How deep could a second level of three bosons on a centre of charge 2 lie in the sector S?

Three identical spinless bosons of unit mass and charge −1 move around a fixed charge Z = 2. In the continuum and in atomic units, H = Σᵢ(pᵢ²/2 − 2/rᵢ) + Σᵢ<ⱼ 1/rᵢⱼ. The sector S has L = 0 and even parity, with multiplets at E₁ ≤ E₂ ≤ … (by min–max, so that Eₖ is the continuum's edge if there are fewer than k). Enclose E₂.

Bounds and ranges are rounded outwards (lower ends down, upper ends up), with levels without repulsion and the blocks' levels rounded down. The shares kept and each step's gap come from the printed numbers.

Without repulsion the orbitals lie at −2/n², and S begins with 1s³ at −6; 1s²2s at −4.5; 1s²3s at −4.223. So E₂ ≥ −4.5. As Z → ∞ the second level becomes 1s²2s. The hydrogenic Slater integrals of 1s²2s, in units of Z, are F⁰ = 5/8 for 1s²; F⁰ = 17/81, G⁰ = 16/729 for 1s2s.

For a projector P on pair functions, Cauchy–Schwarz gives 1/r₁₂ ≥ P(P r₁₂ P)⁻¹P (Bazley). With a single function this replaces ⟨1/r₁₂⟩ by 1/⟨r₁₂⟩. At Z = 2 the three pairs of 1s²2s S are:
pair | number | ⟨1/r₁₂⟩ | ⟨r₁₂⟩ | share kept
1s² S | 1 | F⁰ = 1.250 | 1.094 | 73%
1s2s S | 2 | F⁰ + G⁰ = 0.4636 | 3.085 | 70%
Summed over pairs, that keeps 1.56 of a repulsion of 2.18.

Let P cover all pairs from 1s–2s, so that a boson outside this set feels no repulsion. Lower all omitted orbitals of each l to the first of them, written for instance ≥3s (Fox). This comparison Hamiltonian splits into blocks. The inner block, with all three in the set, has four states, starting at −3.312 and −2.780. The others have infinitely degenerate levels. Here are the lowest few, one for each symmetry of the core, which is named by its largest component:
1s² S + ≥3s: −3.068 − 2/9 ≥ −3.291
1s + ≥2p, ≥2p: −2.000 − 2/4 − 2/4 ≥ −3.000
The first undercuts −2.780, so E₂ ≥ −3.291.

Next we add hydrogenic shells or compact orbitals r^(l+j) exp(−4r), j = 0, 1, …, whose one-boson levels are also replaced by lower bounds. Compact (1,1) means one s and one p in all. At each step E₂ lies above the lesser of the two block columns, and below full CI in the same orbitals, all verified in interval arithmetic. Gaps are relative to 1.597, the best CI energy's rise above −4.5, and times leave out the integrals and the other moves.
step | added | states | inner block's second level | lowest other block | CI | gap | seconds | other moves tried, and their gaps
1 | 1s–2s | 4 | −2.780 | S + ≥3s at −3.291 | −2.013 | 80% | 0.05 | –
2 | 3s–4s | 20 | −3.050 | S + ≥5s at −3.142 | −2.825 | 20% | 0.01 | compact (1,1): 67%
3 | compact (1,1) | 40 | −2.969 | S + ≥5s at −3.061 | −2.854 | 13% | 0.02 | 5s–6s: 16%
4 | compact (2,2,1) | 84 | −2.923 | S + ≥5s at −3.015 | −2.878 | 8.6% | 0.04 | 5s–6s: 9.5%
5 | 5s–6s, 2p | 183 | −2.930 | S + ≥7s at −2.974 | −2.892 | 5.1% | 0.06 | –
6 | 7s–8s | 297 | −2.932 | S + ≥9s at −2.958 | −2.895 | 3.9% | 0.2 | –
7 | compact (3,3,2,1) | 474 | −2.918 | S + ≥9s at −2.944 | −2.900 | 2.8% | 0.2 | 9s–10s: 3.4%
8 | 9s–10s | 671 | −2.919 | S + ≥11s at −2.936 | −2.901 | 2.2% | 0.3 | –
9 | compact (5,4,3,2) | 1134 | −2.914 | S + ≥11s at −2.932 | −2.902 | 1.9% | 0.3 | 11s–12s: 1.9%
10 | 11s–12s | 1471 | −2.915 | S + ≥13s at −2.927 | −2.902 | 1.6% | 0.4 | –
11 | compact (7,6,5,4,3) | 3015 | −2.911 | S + ≥13s at −2.923 | −2.903 | 1.3% | 1.1 | –
Step 2 moves the limiting block's ≥3s to ≥5s, worth 2(1/9 − 1/25) = 0.142, and the bound, now set by S + ≥5s, gains 0.149. Step 5 moves the limiting block's ≥5s to ≥7s, worth 2(1/25 − 1/49) = 0.0392, and the bound, now set by S + ≥7s, gains 0.041. The block S + ≥13s still limits the last step. Shells beyond n = 12 weren't tried. Thus −2.923 ≤ E₂ ≤ −2.903, from step 11.

These diagnostics are uncertified, and use unrounded values. The last CI state's repulsion of 0.975 comes mainly from the pair symmetries below. The fourth column is the share that the projection misses in each step's own CI state, or a dash if that has no such pairs. The last is how far the second inner level, whichever state that then is, falls if this symmetry's repulsion is dropped.
symmetry | pairs | repulsion | missed at steps 1–11 | fall
S | 2.99 | 0.975 | 25%, 15%, 4.3%, 1.9%, 1.9%, 1.9%, 1.3%, 1.3%, 1.1%, 1.1%, 0.72% | 1.59
P° | 0.01 | 1.16×10⁻⁴ | –, –, 3.9%, 1.9%, 0.54%, 0.21%, 0.17%, 0.083%, 0.080%, 0.046%, 0.043% | 1.15×10⁻⁴
In all 0.0070 is missed, 99.9993% of it in S pairs, against a last gap of 0.020 that includes a drop of 0.012 to the block S + ≥13s. Traces aside, the CI state (in brackets, the inner block's) has 2.992 (2.992) s and 0.008 (0.007) p bosons, and in unscreened orbitals it includes 21% (20%) 1s²9s, 20% (20%) 1s²10s, 16% (16%) 1s²8s and 13% (14%) 1s²11s.

The S continuum starts at the lowest S level of two bosons, which a separate calculation puts in [−2.904, −2.903]. The bounds don't show that E₂ lies below the edge, but only that it's bound by at most 0.020. Step 11's other eigenvalues put E₁ in [−3.064, −3.050]. With the inner block's next level in place of its second, the best step gives only E₃ ≥ −2.923, which proves no gap above E₂.

Beyond first order, Δ = E₂ + (9/8)Z² − 1.08865Z lies in [−0.601, −0.580]. Projection and CI at other charges give:
Z = 4 (1s–4s, 2p + 25 compact): E₂ in [−14.260, −14.232], Δ in [−0.615, −0.586]
Z = 6 (1s–5s, 2p + 25 compact): E₂ in [−34.610, −34.557], Δ in [−0.642, −0.588]